Charge transfer with four strictly correlated electrons on 10 sites of a triangular lattice

A finite lattice model has four electrons, at most one per site. Along two unit vectors at 60°, the sites are A (2,0), B (1,1), C (2,1), D (3,1), E (4,1), F (0,2), G (1,2), H (2,2), J (0,3), K (1,3):

    A
   B C D E
  F G H
   J K

The Coulomb pair energy 60/r is rounded to w = 60, 35, 30, 23, 20, 17, 17 at squared distances r² = 1, 3, 4, 7, 9, 12, 13. For 0 ≤ x ≤ 0.6 the mean occupations are ρ = A 0.5, B 0.5, C 1 − x, D 0.6 − x, E 0.1 + x, F 0.2, G 0.4, H 0.4, J 0.2, K 0.1 + x. A plan is a mixture of configurations (lists of occupied sites) with these means, and V(x) is the least mean repulsion of any plan.

The pair energies are
   B  C  D  E  F  G  H  J  K
A 60 60 35 23 30 35 30 23 23
B    60 30 20 60 60 35 35 30
C       60 30 35 60 60 30 35
D          60 23 35 60 23 30
E             17 23 35 17 23
F                60 30 60 35
G                   60 60 60
H                      35 60
J                         60

Lower bounds. For a potential u on the sites, let c be the least of repulsion minus summed u over the 210 configurations. Averaging over a plan gives V(x) ≥ c + Σ u_i ρ_i(x), a line of slope u_E + u_K − u_C − u_D. Each u below is optimal at the stated x, and a configuration that attains c is in brackets.
1. At x = 0, u = (38, 58, 101, 54, 0, 25, 82, 71, 15, 22) has c = 285 − 275 = 10 (ACDG) and Σuρ = 252.8 − 133x, so V ≥ 262.8 − 133x.
2. At x = 0.6, u = (41, 62, 77, 31, 0, 39, 87, 69, 37, 50) has c = 218 − 209 = 9 (ABHJ) and Σuρ = 229.7 − 58x, so V ≥ 238.7 − 58x.
3. Lines 1 and 2 cross at x ≈ 0.32, where u = (40, 62, 94, 47, 0, 34, 89, 69, 22, 34) has c = 231 − 223 = 8 (ACEG) and Σuρ = 251 − 107x, so V ≥ 259 − 107x.
4. Lines 1 and 3 cross at x ≈ 0.15, where u = (42, 64, 97, 52, 0, 32, 87, 69, 20, 27) has c = 231 − 226 = 5 (ACEG) and Σuρ = 256.7 − 122x, so V ≥ 261.7 − 122x.
5. Lines 2 and 3 cross at x ≈ 0.41, where u = (43, 62, 80, 37, 0, 39, 82, 64, 32, 39) has c = 218 − 201 = 17 (ABHJ) and Σuρ = 231.2 − 78x, so V ≥ 248.2 − 78x.
6. Lines 3 and 4 cross at x = 0.18, where u = (38, 60, 91, 49, 0, 29, 81, 66, 17, 24) has c = 231 − 210 = 21 (ACEG) and Σuρ = 239.8 − 116x, so V ≥ 260.8 − 116x.
7. Lines 3 and 5 cross at x ≈ 0.37, where u = (45, 64, 91, 39, 0, 39, 91, 66, 30, 39) has c = 231 − 227 = 4 (ACEG) and Σuρ = 249.4 − 91x, so V ≥ 253.4 − 91x.
8. Lines 2 and 5 cross at x ≈ 0.48, where u = (43, 62, 80, 32, 0, 39, 87, 64, 37, 44) has c = 218 − 206 = 12 (ABHJ) and Σuρ = 231.7 − 68x, so V ≥ 243.7 − 68x.

Upper bounds. At both ends, and wherever the highest line changes, a plan attains it:
x = 0: 0.3 ACDG + 0.2 ACFH + 0.1 BCDG + 0.1 BCDJ + 0.1 BCDK + 0.1 BCEH + 0.1 BCHJ costs 0.3·285 + 0.2·245 + 0.1·305 + 0.1·238 + 0.1·245 + 0.1·240 + 0.1·255 = 262.8.
Lines 1 and 4, x = 1.1/11 = 0.1: 0.2 ACEG + 0.2 ACFH + 0.2 BCDK + 0.1 ADGH + 0.1 BCDG + 0.1 BCDJ + 0.1 BCHJ costs 0.2·231 + 0.2·245 + 0.2·245 + 0.1·255 + 0.1·305 + 0.1·238 + 0.1·255 = 249.5.
Lines 4 and 6, x = 0.9/6 = 0.15: 0.25 BCDK + 0.2 ACEG + 0.15 ACFH + 0.15 BCHJ + 0.1 ADGH + 0.05 ADFG + 0.05 BCDJ + 0.05 BCEG costs 0.25·245 + 0.2·231 + 0.15·245 + 0.15·255 + 0.1·255 + 0.05·218 + 0.05·238 + 0.05·253 = 243.4.
Lines 6 and 3, x = 1.8/9 = 0.2: 0.3 BCDK + 0.2 ACEG + 0.2 BCHJ + 0.1 ACFH + 0.1 ADFG + 0.1 AEGH costs 0.3·245 + 0.2·231 + 0.2·255 + 0.1·245 + 0.1·218 + 0.1·206 = 237.6.
Lines 3 and 7, x = 5.6/16 = 0.35: 0.3 BCEK + 0.2 BCHJ + 0.15 ADGK + 0.1 ACFH + 0.1 ADFG + 0.1 AEGH + 0.05 ACEG costs 0.3·198 + 0.2·255 + 0.15·218 + 0.1·245 + 0.1·218 + 0.1·206 + 0.05·231 = 221.55.
Lines 7 and 5, x = 5.2/13 = 0.4: 0.3 BCEK + 0.2 AEGH + 0.2 BCHJ + 0.1 ACFK + 0.1 ADFG + 0.1 ADGK costs 0.3·198 + 0.2·206 + 0.2·255 + 0.1·218 + 0.1·218 + 0.1·218 = 217.
Lines 5 and 8, x = 4.5/10 = 0.45: 0.35 BCEK + 0.15 AEGH + 0.1 ADGK + 0.1 AFGH + 0.1 BCHJ + 0.05 ABHJ + 0.05 ACFK + 0.05 ADGJ + 0.05 CEFK costs 0.35·198 + 0.15·206 + 0.1·218 + 0.1·245 + 0.1·255 + 0.05·218 + 0.05·218 + 0.05·211 + 0.05·175 = 213.1.
Lines 8 and 2, x = 5/10 = 0.5: 0.4 BCEK + 0.1 ABHJ + 0.1 ADGK + 0.1 AEGH + 0.1 AFGH + 0.1 AGHJ + 0.1 CEFK costs 0.4·198 + 0.1·218 + 0.1·218 + 0.1·206 + 0.1·245 + 0.1·243 + 0.1·175 = 209.7.
x = 0.6: 0.4 BCEK + 0.2 AEGK + 0.1 AFGH + 0.1 AFHK + 0.1 AGHJ + 0.1 BEHJ costs 0.4·198 + 0.2·187 + 0.1·245 + 0.1·208 + 0.1·243 + 0.1·177 = 203.9.
Mixing neighbouring plans attains it in between, so V is exact throughout. Its greatest sag below its end-to-end chord is 6.89, and relative to that the largest gap was 66% with 2 lines, 18% with 3 or 4, 5.2% with 5 or 6 and 3.6% with 7.

At a kink two potentials are optimal, so their difference stops a combination of counts n from fluctuating:
x | slope | in every optimal plan
0.1 | −133 → −122 | 2n(F) + n(B) − n(A) − 5n(E) − 7n(DH) − 9n(C) = −15, and also n(CDEH) = 2
0.15 | −122 → −116 | 3n(E) − n(AB) − 3n(CG) = −4
0.2 | −116 → −107 | 8n(K) + 6n(G) + 3n(FJ) + n(CH) − 2n(E) − 4n(D) = 5, and also n(CDGH) = 2
0.35 | −107 → −91 | 3n(J) − 3n(BG) − 5n(E) − 8n(CH) − 13n(D) = −16
0.4 | −91 → −78 | 4n(J) + 2n(EFK) − 7n(G) − 9n(C) = −5, and also n(CG) = 1
0.45 | −78 → −68 | n(GJK) − n(D) = 1
0.5 | −68 → −58 | 6n(K) + 5n(H) − n(D) − 2n(A) − 3n(C) = 3, and also n(AC) = 1
For any bias b between −107 and −91, V(x) − bx is least at x = 0.35.